The Hartree–Fock weight in oxygen difluoride, from energy moments

Oxygen difluoride, OF₂, lies in the yz plane, with z pointing from O along the bisector of its two equal bonds. It has O–F = 1.40 Å and ∠FOF = 104°. Ĥ is the Coulomb Hamiltonian of 20 electrons (6 more are frozen) in 12 orbitals: 3a₁² 2b₂² 4a₁² 1b₁² 5a₁² 3b₂² 1a₂² 4b₂² 6a₁² 2b₁² of Hartree–Fock (RHF) in cc-pVDZ, and the 2 virtual combinations closest to the STO-3G space. Its rounded integrals define a finite-basis problem, not the continuum one. Energies are in mEh, with totals counted from E(RHF) = −273.464 Eh. The Fock levels are 3a₁ −1761 (69% on F), 2b₂ −1642 (94% on F), 4a₁ −1287 (60% on O), 1b₁ −819 (59% on F), 5a₁ −801 (74% on F), 3b₂ −799 (69% on F), 1a₂ −721 (100% on F), 4b₂ −677 (96% on F), 6a₁ −649 (65% on F), 2b₁ −578 (60% on O), 7a₁ 188 (51% on F) and 5b₂ 235 (59% on O). Percentages are uncertified weights of orbitals on sets of like atoms and, below, of vectors in excitations i → a of the RHF determinant (only the largest are listed).

ψ is the lowest of 480 ¹A₁ states (in C₂v), with energy E₀. Bound w = |⟨Φ|ψ⟩|², for the RHF determinant Φ, from its Lanczos coefficients a_k (diagonal) and b_k, which encode its energy moments, and a sharp floor under the second level. Bounds are rounded outwards. Widths are taken from the printed bounds; other table entries, intermediate steps and diagnostics use unrounded values.

As exceptions, (V/D)², the share of the variance and the share of the slack come from the printed numbers.

The second ¹A₁ level (34% 4b₂ → 5b₂), rounded down, is β = 187. A verified Cholesky factorization of Ĥ − β plus a rank-one term proves that only ψ lies below it (this step needs the whole matrix, and is not timed below). So w is Φ's whole weight below 187. These are the heaviest excitations in ψ, each with the norm V and mean energy D of its part of ĤΦ, and the first-order weight (V/D)² (all uncertified):
excitation | coupling V | energy D | (V/D)² | weight in ψ
3b₂ 6a₁ → 7a₁ 5b₂ | 166 | 1333 | 0.016 | 0.018
3b₂² → 5b₂² | 144 | 1392 | 0.011 | 0.0086
4b₂ 6a₁ → 7a₁ 5b₂ | 79 | 1097 | 0.0052 | 0.0076
5a₁ 3b₂ → 7a₁ 5b₂ | 141 | 1442 | 0.0096 | 0.0072
6a₁² → 5b₂² | 81 | 984 | 0.0068 | 0.0058

Their V² make up 42% of the variance, b₁² = 441.23². With a₁ = 0, Cantelli's inequality gives w ≥ 187²/(187² + 441.23²) ≈ 0.152. Next, a₂ = 1740.89, so the Ritz values are 870.445 ∓ √(870.445² + 441.23²) = −105.44 and 1846.33. As E₀ is below the first, averaging (Ĥ − 1846.33)² in Φ gives w ≤ (441.23² + 1846.33²)/1951.77² ≈ 0.946 (Gauss). For the other side, the pivots of the Lanczos matrix minus β start from d₁ = −187, with d₂ = 1740.89 − 187 + 441.23²/187 = 2595.0. Closing the chain with a* = β + b₂²/d₂ = 187 + 858.94²/2595.0 = 471.3 makes β an eigenvalue, with the levels −218.7, 187 and 2243.9 (Gauss–Radau) and the lowest eigenvector (1, −0.4956, 0.6170). No spectrum with these moments has less weight below β (Chebyshev–Markov–Stieltjes), so w ≥ 1/(1 + 0.4956² + 0.6170²) ≈ 0.614.

Repeating this for 10 steps (1 ms to find a_k and b_k), the lowest levels also enclose E₀ (Lehmann, Ritz). The last column uses the uncertified w = 0.90590:
k | a_k | b_k | d_k | a* | E₀ ≥ | E₀ ≤ | w ≥ | w ≤ | width/(1 − w)
1 | 0 | 441 | −187 | −854 | −1041.2 | 0 | 0.152 | 1 | 9.0
2 | 1741 | 859 | 2595 | 471 | −218.7 | −105.4 | 0.614 | 0.946 | 3.5
3 | 2464 | 1171 | 1993 | 875 | −148.6 | −123.2 | 0.811 | 0.921 | 1.2
4 | 3581 | 1569 | 2706 | 1097 | −133.1 | −126.7 | 0.879 | 0.913 | 0.36
5 | 3550 | 1897 | 2453 | 1653 | −130.0 | −127.7 | 0.895 | 0.910 | 0.16
6 | 4101 | 1632 | 2447 | 1275 | −128.85 | −128.14 | 0.9029 | 0.9078 | 0.052
7 | 3028 | 1728 | 1752 | 1891 | −128.60 | −128.30 | 0.9046 | 0.9070 | 0.026
8 | 3702 | 1853 | 1811 | 2083 | −128.52 | −128.38 | 0.9052 | 0.9065 | 0.014
9 | 3944 | 1703 | 1861 | 1746 | −128.483 | −128.426 | 0.90557 | 0.90616 | 0.0063
10 | 3450 | 1500 | 1704 | 1507 | −128.467 | −128.444 | 0.90574 | 0.90600 | 0.0028

At k = 3, 86% of the slack is in the lower bound, whose spectrum puts 0.13 at 187. The true second level has 5.4×10⁻⁵, and the heaviest excited levels have 0.011 at 785 (21% 4a₁ → 7a₁), 0.0084 at 1065 (24% 3b₂ 6a₁ → 7a₁ 5b₂) and 0.0061 at 1118 (6.3% 4a₁ 4b₂ → 7a₁ 5b₂), uncertified. Lowering β to 29 or −65 would leave w ≥ 0.616 or 0.204. Knowing E₀ = −128.45 would give Eckart's w ≥ 187/315.45 ≈ 0.592, and Gordon's w ≤ 1/(1 + (128.45/441.23)²) ≈ 0.922, and then [0.857, 0.910] at k = 2, [0.895, 0.908] at k = 3 and [0.9031, 0.9067] at k = 4.

Varying ∠FOF, with new orbitals each time:
∠FOF | b₁ | a₂ | b₂ | β | w ≥ (Cantelli) | w at k = 2 | w later | heaviest excitation
90° | 441 | 1743 | 856 | 161 | 0.117 | [0.576, 0.947] | [0.9042, 0.9090] at k = 6 | 2.0% 3b₂ 6a₁ → 5b₂ 7a₁
104° | 441 | 1741 | 859 | 187 | 0.152 | [0.614, 0.946] | [0.9029, 0.9078] at k = 6 | 1.8% 3b₂ 6a₁ → 7a₁ 5b₂
120° | 443 | 1726 | 873 | 147 | 0.099 | [0.541, 0.945] | [0.8972, 0.9012] at k = 7 | 1.8% 3b₂ 6a₁ → 7a₁ 5b₂
140° | 446 | 1690 | 903 | 62 | 0.018 | [0.331, 0.943] | [0.8796, 0.8830] at k = 9 | 1.9% 3b₂ 6a₁ → 7a₁ 5b₂
160° | 451 | 1639 | 939 | −38 | none | [0.065, 0.939] | [0.8359, 0.8410] at k = 12 | 3.0% 6a₁² → 7a₁²